³³Al in the d5/2–s1/2–d3/2 shell model with a quadrupole force, spin 1/2

³³Al is modelled as five protons outside an inert ²⁸O core, in the finite basis of the orbits 0d5/2, 1s1/2 and 0d3/2 at ε = 0, 3.5 and 6 MeV. They interact only through the force −0.12 MeV·(r₁r₂/b²)² P₂(cos θ₁₂) between distinct nucleons, for oscillator orbitals of length b. Bound E, the lowest of the 15 levels with spin I = 1/2.

Bounds are rounded outwards (lower ones down, upper ones up). Gaps come from the printed numbers, and each set of other percentages is rounded to sum to 100%, counting any unlisted rest.

Diagonal elements of the interaction V, in MeV:
d5/2–d5/2, J = 0, 2, 4: −0.336, −0.034, 0.168
d5/2–s1/2, J = 2, 3: −0.048, 0.240
d5/2–d3/2, J = 1…4: −0.210, −0.023, 0.240, −0.048
s1/2–s1/2, J = 0: 0
s1/2–d3/2, J = 1, 2: 0.240, 0.048
d3/2–d3/2, J = 0, 2: −0.294, 0.176
Between J = 0 pairs in d5/2, s1/2, d3/2, V ≈ [−0.336, −0.416, −0.103; −0.416, 0, −0.339; −0.103, −0.339, −0.294].

Average over all determinants of (d5/2)⁵. Pair counts times means of the unrounded V are 10·0.067 for d5/2–d5/2. With Σε = 0, this centroid, taken without regard to spin, is 0.67.

H is the sum over 10 pairs of V + (ε₁ + ε₂)/4, whose lowest eigenvalues are at least −0.425 (J = 0), −0.128 (J = 2), 0.152 (J = 4) and 0.776 (J = 2). So E ≥ 10·(−0.425) ≥ −4.25. By Sasaki's bound one pair state holds at most (5 − 1)/2 = 2 pairs, so filling the multiplets gives E ≥ 2·(−0.425) + 8·(−0.128) ≥ −1.88.

Minimizing ⟨H⟩ over two-body density matrices that obey necessary conditions gives a lower bound. Coupled to good angular momentum, the matrix has 30 entries, with ⟨I²⟩ = 3/4. D, Q and G require ⟨O†O⟩ ≥ 0 for O = aa, a†a† and a†a, and T1 and T2 require ⟨O†O + OO†⟩ ≥ 0 for a†a†a† and a†a†a, in blocks labelled by the rank of O. Where a row's optimum clearly violates a block not yet imposed, one is named.
conditions | blocks, largest size | E ≥ | gap | violated eigenvalue | time
D | 5, 5 | −0.51 | 560% | G(3): −1.3 | 10 ms
DQ | 10, 5 | 0.28 | 459% | G(1): −0.24 | 20 ms
DG | 11, 8 | 0.34 | 452% | Q(2): −0.044 | 50 ms
DQG | 16, 8 | 0.97 | 372% | T1(9/2): −0.042 | 50 ms
+T1 | 22, 10 | 1.62 | 289% | T2(1/2): −0.0047 | 70 ms
+T2 | 29, 32 | 1.62 | 289% | – | 0.2 s
From above, diagonalization (119 states, 40 ms) gives 3.89. So 1.62 ≤ E ≤ 3.89 MeV, with the lower bound from the +T1 row, whose own certificate isn't printed. Gaps to that upper bound are shares of 0.786 MeV, the depth of V's lowest eigenvalue.

In the trial state, the DQG certificate's squares make up its gap of 2.92 MeV (G 65%, D 33%, Q 2%). Of its 6 G blocks, these matter most. Listed, from unrounded values, are the lowest eigenvalue at the DQ optimum, the MeV lost if the block is dropped, its squares' value in the trial state, and the main transitions in its leading square.
block | eigenvalue | loss | value | transitions
(1) | −0.24 | 0.37 | 1.22 | 40% d3/2→s1/2, 28% s1/2→s1/2, 24% d3/2→d3/2
(2) | −0.08 | 0.047 | 0.39 | 40% s1/2→d5/2, 32% d3/2→d5/2, 16% d3/2→s1/2
(3) | −0.09 | 0.018 | 0.19 | 67% s1/2→d5/2, 19% d5/2→d5/2, 7% d3/2→d5/2

The orbits' occupations (uncertified), and the number of pairs in the fullest J = 0 state:
optimum | d5/2 | s1/2 | d3/2 | pairs
DQ | 4.79 | 0.18 | 0.03 | 1.40
DQG | 4.80 | 0.09 | 0.12 | 1.13
+T1 | 4.54 | 0.45 | 0.01 | 1.38
+T2 | 4.54 | 0.45 | 0.01 | 1.38
diagonalization | 3.99 | 0.99 | 0.02 | 1.31

With ⟨H⟩ ≤ 3.89 added, the last rung proves that the lowest state has, on average, 3.84 to 4.55 nucleons in d5/2, 0.00 to 1.13 in s1/2 and 0.00 to 0.71 in d3/2. So d5/2 holds at least 0.45 fewer than the 5 of simple filling.